Local energies for the spin-1/2 XXZ model on a graph of seven sites and ten bonds

The bonds ⟨ij⟩ are 1–2, 1–3, 2–4, 2–5, 3–6, 3–7, 4–5, 4–7, 5–6, 6–7. H = Σ J [Δ SᵢᶻSⱼᶻ − SᵢˣSⱼˣ − SᵢʸSⱼʸ], in the sector whose total Sᶻ is N below its maximum. Enclose the lowest eigenvalue E₀ for
  (a) N = 3; J = 4; Δ = 3
  (b) N = 3; J = 4; Δ = 2

Bounds are rounded outwards (lower ones down, upper ones up). Percentages come from the rounded numbers as printed.

(a) No off-diagonal element is positive, so by Perron–Frobenius some ground state is nonnegative and has every symmetry. Up to the site permutations (4 5)(6 7) and (2 3)(4 6)(5 7), the amplitudes (with their weights) are ψ₁ on ↓↓↓↑↑↑↑ (1), ψ₂ on ↓↓↑↓↑↑↑ (4), ψ₃ on ↓↓↑↑↑↓↑ (4), ψ₄ on ↓↑↑↓↓↑↑ (2), ψ₅ on ↓↑↑↓↑↓↑ (2), ψ₆ on ↓↑↑↓↑↑↓ (2), ψ₇ on ↑↓↓↓↑↑↑ (4), ψ₈ on ↑↓↑↓↓↑↑ (2), ψ₉ on ↑↓↑↓↑↓↑ (4), ψ₁₀ on ↑↓↑↓↑↑↓ (4), ψ₁₁ on ↑↓↑↑↑↓↓ (2), ψ₁₂ on ↑↑↑↓↓↓↑ (4). The weight w counts the configurations that share an amplitude. H is symmetric for the squared norm Σ wψ², and ⟨H⟩ = Σ wψ(Hψ)/Σ wψ². On the amplitudes, H acts as
  (Hψ)₁ = 6ψ₁ − 8ψ₃
  (Hψ)₂ = 4ψ₂ − 2ψ₃ − 2ψ₄ − 2ψ₇
  (Hψ)₃ = −2ψ₁ − 2ψ₂ − 8ψ₃ − 2ψ₅ − 2ψ₆ − 2ψ₇
  (Hψ)₄ = −4ψ₂ − 6ψ₄ − 4ψ₅ − 2ψ₈ − 2ψ₁₁
  (Hψ)₅ = −4ψ₃ − 4ψ₄ − 18ψ₅ − 4ψ₆ − 4ψ₉
  (Hψ)₆ = −4ψ₃ − 4ψ₅ − 6ψ₆ − 4ψ₁₀
  (Hψ)₇ = −2ψ₂ − 2ψ₃ − 16ψ₇ − 2ψ₉ − 2ψ₁₀ − 2ψ₁₁
  (Hψ)₈ = −2ψ₄ + 12ψ₈ − 4ψ₉
  (Hψ)₉ = −2ψ₅ − 2ψ₇ − 2ψ₈ − 12ψ₉ − 4ψ₁₀ − 2ψ₁₁ − 2ψ₁₂
  (Hψ)₁₀ = −2ψ₆ − 2ψ₇ − 4ψ₉ − 2ψ₁₂
  (Hψ)₁₁ = −2ψ₄ − 4ψ₇ − 4ψ₉ − 12ψ₁₁ − 4ψ₁₂
  (Hψ)₁₂ = −2ψ₉ − 2ψ₁₀ − 2ψ₁₁ − 4ψ₁₂
The row sums are −2, −2, −18, −18, −34, −18, −26, 6, −26, −10, −26, −10, so E₀ ≥ −34 (Gershgorin).

For any positive ψ, the lowest level is a weighted average of the entry-by-entry ratios Hψ/ψ, as the overlap of ψ with that nonnegative ground state shows. So the least ratio is a lower bound (Barta), while ⟨H⟩ is an upper bound. ψ = (1, 1, 2, 2, 6, 2, 3, 1, 3, 1, 3, 1) gives Hψ = (−10, −10, −42, −48, −144, −48, −68, −4, −68, −24, −68, −18), with ratios of about −10, −10, −21, −24, −24, −24, −22.67, −4, −22.67, −24, −22.67, −18. The least gives E₀ ≥ −24, and ⟨H⟩ = (−10 − 40 − 336 − 192 − 1728 − 192 − 816 − 8 − 816 − 96 − 408 − 72)/(1 + 4 + 16 + 8 + 72 + 8 + 36 + 2 + 36 + 4 + 18 + 4) = −4714/209 ≤ −22.5550.

ψ = (2, 2, 5, 7, 20, 7, 7, 2, 8, 3, 8, 2) gives Hψ = (−28, −30, −116, −150, −468, −154, −164, −22, −186, −64, −178, −46), with ratios of about −14, −15, −23.2, −21.43, −23.4, −22, −23.43, −11, −23.25, −21.33, −22.25, −23. The least gives E₀ ≥ −164/7 ≥ −23.4286, and ⟨H⟩ = (−56 − 240 − 2320 − 2100 − 18720 − 2156 − 4592 − 88 − 5952 − 768 − 2848 − 368)/(4 + 16 + 100 + 98 + 800 + 98 + 196 + 8 + 256 + 36 + 128 + 16) ≤ −22.8974.

Hence −23.4286 ≤ E₀ ≤ −22.8974, a gap of 11% of the trial energy's depth below the best unsymmetrized configuration (at −18). Numerically (uncertified) E₀ ≈ −22.9744, so the lower bound has 86% of the slack.

(b) Now
  (Hψ)₁ = 4ψ₁ − 8ψ₃
  (Hψ)₂ = 2ψ₂ − 2ψ₃ − 2ψ₄ − 2ψ₇
  (Hψ)₃ = −2ψ₁ − 2ψ₂ − 6ψ₃ − 2ψ₅ − 2ψ₆ − 2ψ₇
  (Hψ)₄ = −4ψ₂ − 4ψ₄ − 4ψ₅ − 2ψ₈ − 2ψ₁₁
  (Hψ)₅ = −4ψ₃ − 4ψ₄ − 12ψ₅ − 4ψ₆ − 4ψ₉
  (Hψ)₆ = −4ψ₃ − 4ψ₅ − 4ψ₆ − 4ψ₁₀
  (Hψ)₇ = −2ψ₂ − 2ψ₃ − 12ψ₇ − 2ψ₉ − 2ψ₁₀ − 2ψ₁₁
  (Hψ)₈ = −2ψ₄ + 8ψ₈ − 4ψ₉
  (Hψ)₉ = −2ψ₅ − 2ψ₇ − 2ψ₈ − 8ψ₉ − 4ψ₁₀ − 2ψ₁₁ − 2ψ₁₂
  (Hψ)₁₀ = −2ψ₆ − 2ψ₇ − 4ψ₉ − 2ψ₁₂
  (Hψ)₁₁ = −2ψ₄ − 4ψ₇ − 4ψ₉ − 8ψ₁₁ − 4ψ₁₂
  (Hψ)₁₂ = −2ψ₉ − 2ψ₁₀ − 2ψ₁₁ − 4ψ₁₂
The row sums are −4, −4, −16, −16, −28, −16, −22, 2, −22, −10, −22, −10, so E₀ ≥ −28.

ψ = (1, 1, 2, 2, 4, 2, 2, 1, 2, 1, 2, 1) gives Hψ = (−12, −10, −32, −34, −80, −36, −40, −4, −40, −18, −40, −14), with ratios −12, −10, −16, −17, −20, −18, −20, −4, −20, −18, −20, −14. The least gives E₀ ≥ −20, and ⟨H⟩ = (−12 − 40 − 256 − 136 − 640 − 144 − 320 − 8 − 320 − 72 − 160 − 56)/(1 + 4 + 16 + 8 + 32 + 8 + 16 + 2 + 16 + 4 + 8 + 4) = −2164/119 ≤ −18.1848.

ψ = (3, 3, 7, 8, 18, 8, 9, 2, 9, 4, 9, 3) gives Hψ = (−44, −42, −124, −138, −344, −148, −172, −36, −170, −76, −172, −56), with ratios of about −14.67, −14, −17.71, −17.25, −19.11, −18.5, −19.11, −18, −18.89, −19, −19.11, −18.67. The least gives E₀ ≥ −172/9 ≥ −19.1112, and ⟨H⟩ = (−132 − 504 − 3472 − 2208 − 12384 − 2368 − 6192 − 144 − 6120 − 1216 − 3096 − 672)/(9 + 36 + 196 + 128 + 648 + 128 + 324 + 8 + 324 + 64 + 162 + 36) ≤ −18.6660.

Hence −19.1112 ≤ E₀ ≤ −18.6660, a gap of 6.7% of the trial energy's depth below the best unsymmetrized configuration (at −12). Numerically E₀ ≈ −18.7212, so the lower bound has 88% of the slack.